Moment hierarchy for a compass–Γ-type model on the face-centred cubic lattice, K = (1, 1), Γ = −0.3

Spins 1/2 with Pauli matrices σ = (X, Y, Z) sit on the infinite face-centred cubic lattice. Its 3D cell has one site (A), and A(1,0,0) is A shifted by (1,0,0) cells. Each cell's six bonds form two symmetry classes:
class 1, K₁ = 1: x-bonds A–A(1,0,0), A–A(0,1,0), A–A(0,0,1) (making a connected net)
class 2, K₂ = 1: y-bonds A–A(1,−1,0), A–A(1,0,1), A–A(0,1,1) (making sheets)
H = Σ K σᵞᵢσᵞⱼ + Γ Σ (σᵅᵢσᵝⱼ + σᵝᵢσᵅⱼ) counts each bond once, with Γ = −0.3. Here γ is the bond's own axis, and α and β are the other two. Bound the ground-state energy per site, e.

Bounds and proved ranges are rounded outwards (lower ends down, upper ends up). Gaps and percentages come from the printed numbers.

Let k₁, k₂ be the means of ⟨σᵞσᵞ⟩ over each class and g₁, g₂ those of ⟨σᵅσᵝ + σᵝσᵅ⟩ over each class. Then e = 3k₁ + 3k₂ − 0.9 g₁ − 0.9 g₂. Squares give a first bound. Products are symmetrized, so that anticommuting strings cancel, and a string outside H is bounded by ±1.
Call A site 0 and A(1,0,0), A(−1,0,0), A(0,1,0), A(0,−1,0), A(0,0,1), A(0,0,−1), A(1,−1,0), A(−1,1,0), A(1,0,1), A(−1,0,−1), A(0,1,1), A(0,−1,−1) sites 1 to 12, with T₁ = X₀X₁+X₀X₂+X₀X₃+X₀X₄+X₀X₅+X₀X₆, T₂ = Y₀Y₇+Y₀Y₈+Y₀Y₉+Y₀Y₁₀+Y₀Y₁₁+Y₀Y₁₂, T₃ = Y₀Z₁+Y₀Z₂+Y₀Z₃+Y₀Z₄+Y₀Z₅+Y₀Z₆+Z₀Y₁+Z₀Y₂+Z₀Y₃+Z₀Y₄+Z₀Y₅+Z₀Y₆ and T₄ = X₀Z₇+X₀Z₈+X₀Z₉+X₀Z₁₀+X₀Z₁₁+X₀Z₁₂+Z₀X₇+Z₀X₈+Z₀X₉+Z₀X₁₀+Z₀X₁₁+Z₀X₁₂. For V = 9.26 + T₁ + 0.89 T₂ − 0.26 T₃ − 0.27 T₄,
  0 ≤ V² = 85.7476 + 18.52 T₁ + 16.4828 T₂ − 4.8152 T₃ − 5.0004 T₄ + T₁² + 1.78 T₁T₂ − 0.52 T₁T₃ − 0.54 T₁T₄ + 0.7921 T₂² − 0.4628 T₂T₃ − 0.4806 T₂T₄ + 0.0676 T₃² + 0.1404 T₃T₄ + 0.0729 T₄².
On average T₁ = 6k₁, T₂ = 6k₂, T₃ = 6g₁, T₄ = 6g₂, T₁² ≤ 36, T₁T₂ = 0, T₁T₃ = 6g₁, T₁T₄ ≥ −36, T₂² ≤ 24 + 12k₂, T₂T₃ ≥ −24 + 6g₁, T₂T₄ = 6g₂, T₃² ≤ 60 + 12k₁ + 12k₂, T₃T₄ ≤ 36 and T₄² ≤ 72 + 12k₂, so 111.9312 k₁ + 110.088 k₂ − 34.788 g₁ − 32.886 g₂ ≥ −185.6644.
Multiplying by 0.0268 gives e ≥ −4.97581 + R, with the remainder R = 0.00025 k₁ + 0.04965 k₂ + 0.03232 g₁ − 0.01866 g₂ (rounded away from zero). Since k₁ ≥ −1, k₂ ≥ −1, g₁ ≥ −2 and g₂ ≤ 2, R ≥ −0.15186. So e ≥ −5.1277.

Any state bounds e from above. These repeat a unit along the given cell vectors, perhaps with commuting or disjoint gates on top, so that interval arithmetic can evaluate them on the infinite lattice.
optimized unit | repeated by | e ≤
two unentangled spins | (1,1,0) (1,0,1) (0,1,1) | −3.2588
two spins with 12 commuting gates exp(−iθSᶻSᶻ), one a bond, in local axes | (1,1,0) (1,0,1) (0,1,1) | −3.3293
one 16-site cluster | (3,−1,0) (1,−2,1) (0,2,2) | −3.2909
one 16-site cluster joined by four 4-site gates | (3,−1,0) (1,−2,1) (0,2,2) | −3.3132

The matrix ⟨P†Q⟩ over any list of operators is positive semidefinite in every state. A ground state averaged over symmetries keeps its energy, so entries can be equated under translations and 12 point operations, and many vanish or coincide by spin symmetries and time reversal. Optimizing over the remaining entries, or moments, is a semidefinite program, whose dual certificate is verified in interval arithmetic. The list is centred on A, with 1 included, and reach is the sum of an operator's sites' distances from the centre, in bonds. For example, with A, A(1,0,0), A(1,−1,0), A(−1,0,0) as sites 0 to 3, the matrix's real part includes
P \ Q | X₀ | X₁ | X₃ | iZ₀Z₁ | iZ₀Z₃
X₀ | 1 | k₁ | k₁ | (1/2)g₁ | (1/2)g₁
X₁ | k₁ | 1 | ⟨X₁X₃⟩ | (1/2)g₁ | 0
X₃ | k₁ | ⟨X₁X₃⟩ | 1 | 0 | (1/2)g₁
iZ₀Z₁ | (1/2)g₁ | (1/2)g₁ | 0 | 1 | ⟨Z₁Z₃⟩
iZ₀Z₃ | (1/2)g₁ | 0 | (1/2)g₁ | ⟨Z₁Z₃⟩ | 1

rung | operators added (how many) | moments | e ≥ | relative gap to −3.3293 | uncertified k₁, k₂, g₁, g₂ | seconds
1 | X, Y, Z to reach 1 (39); H's own bond strings to reach 1 (36) | 48 | −3.4055 | 2.3% | −0.88, −0.12, 0.03, 0.43 | <0.1
2 | H's own bond strings to reach 2 (108) | 320 | −3.4032 | 2.2% | −0.88, −0.11, 0.03, 0.43 | 0.3
3 | other Pauli strings on bonds to reach 1 (72) | 638 | −3.3850 | 1.7% | −0.89, −0.10, 0.02, 0.43 | 0.8
4 | X, Y, Z to reach 2 (165); other Pauli strings on bonds to reach 2 (216) | 2325 | −3.3489 | 0.59% | −0.90, −0.07, 0.02, 0.46 | 11

Starting from rung 3's −3.3850, each group of operators is either dropped or extended by one shell, and the extensions' gains were used to choose rung 4:
operators | e ≥ if dropped | next reach (how many) | moments | e ≥ if extended
X, Y, Z | −3.3901 | 2 (165) | 806 | −3.3497
H's own bond strings | −3.3951 | not run | – | –
other Pauli strings on bonds | −3.4032 | 2 (216) | 2157 | −3.3769
Dropping other Pauli strings on bonds costs most, 0.0182 or 33% of that rung's gap. Of the extensions that were run, that of X, Y, Z gains most, 0.0353 or 63% of that rung's gap.

Rung 4 raises the −5.1277 worked out above to −3.3489, with a separate certificate that isn't printed. So −3.3489 ≤ e ≤ −3.3293, which is 0.0705 to 0.0901 below the unentangled state's −3.2588. Diagonalizing 15 sites with periods (2,−1,2) (1,2,1) (1,−1,−2) gives an uncertified −2.1576, which the upper bound rules out for the infinite lattice. Minimizing and maximizing a mean under rung 3 and e ≤ −3.3293 bounds it too.
symmetry-averaged mean | rung 4, uncertified | best trial state | proved range
k₁ | −0.903 | −0.912 | −0.959 to −0.799
k₂ | −0.070 | −0.051 | −0.169 to −0.031
g₁ | 0.020 | 0.019 | not run
g₂ | 0.459 | 0.470 | 0.211 to 0.639

At other values of Γ, rung 3 and a state with commuting gates, its repeating unit and angles chosen afresh for each row, give these bounds, beside the rung's uncertified means:
Γ | e ≥ | e ≤ | relative gap | k₁ | k₂ | g₁ | g₂
−0.9 | −4.8632 | −4.8590 | 0.086% | −0.66 | 0.03 | 0.21 | 0.89
−0.7 | −4.2484 | −4.2347 | 0.32% | −0.74 | −0.02 | 0.13 | 0.81
−0.5 | −3.7428 | −3.7107 | 0.87% | −0.82 | −0.06 | 0.07 | 0.66
−0.1 | −3.2040 | −3.1314 | 2.3% | −0.93 | −0.12 | 0.002 | 0.15
0.1 | −3.2040 | −3.1314 | 2.3% | −0.93 | −0.12 | −0.002 | −0.15
0.5 | −3.7428 | −3.7107 | 0.87% | −0.82 | −0.06 | −0.07 | −0.66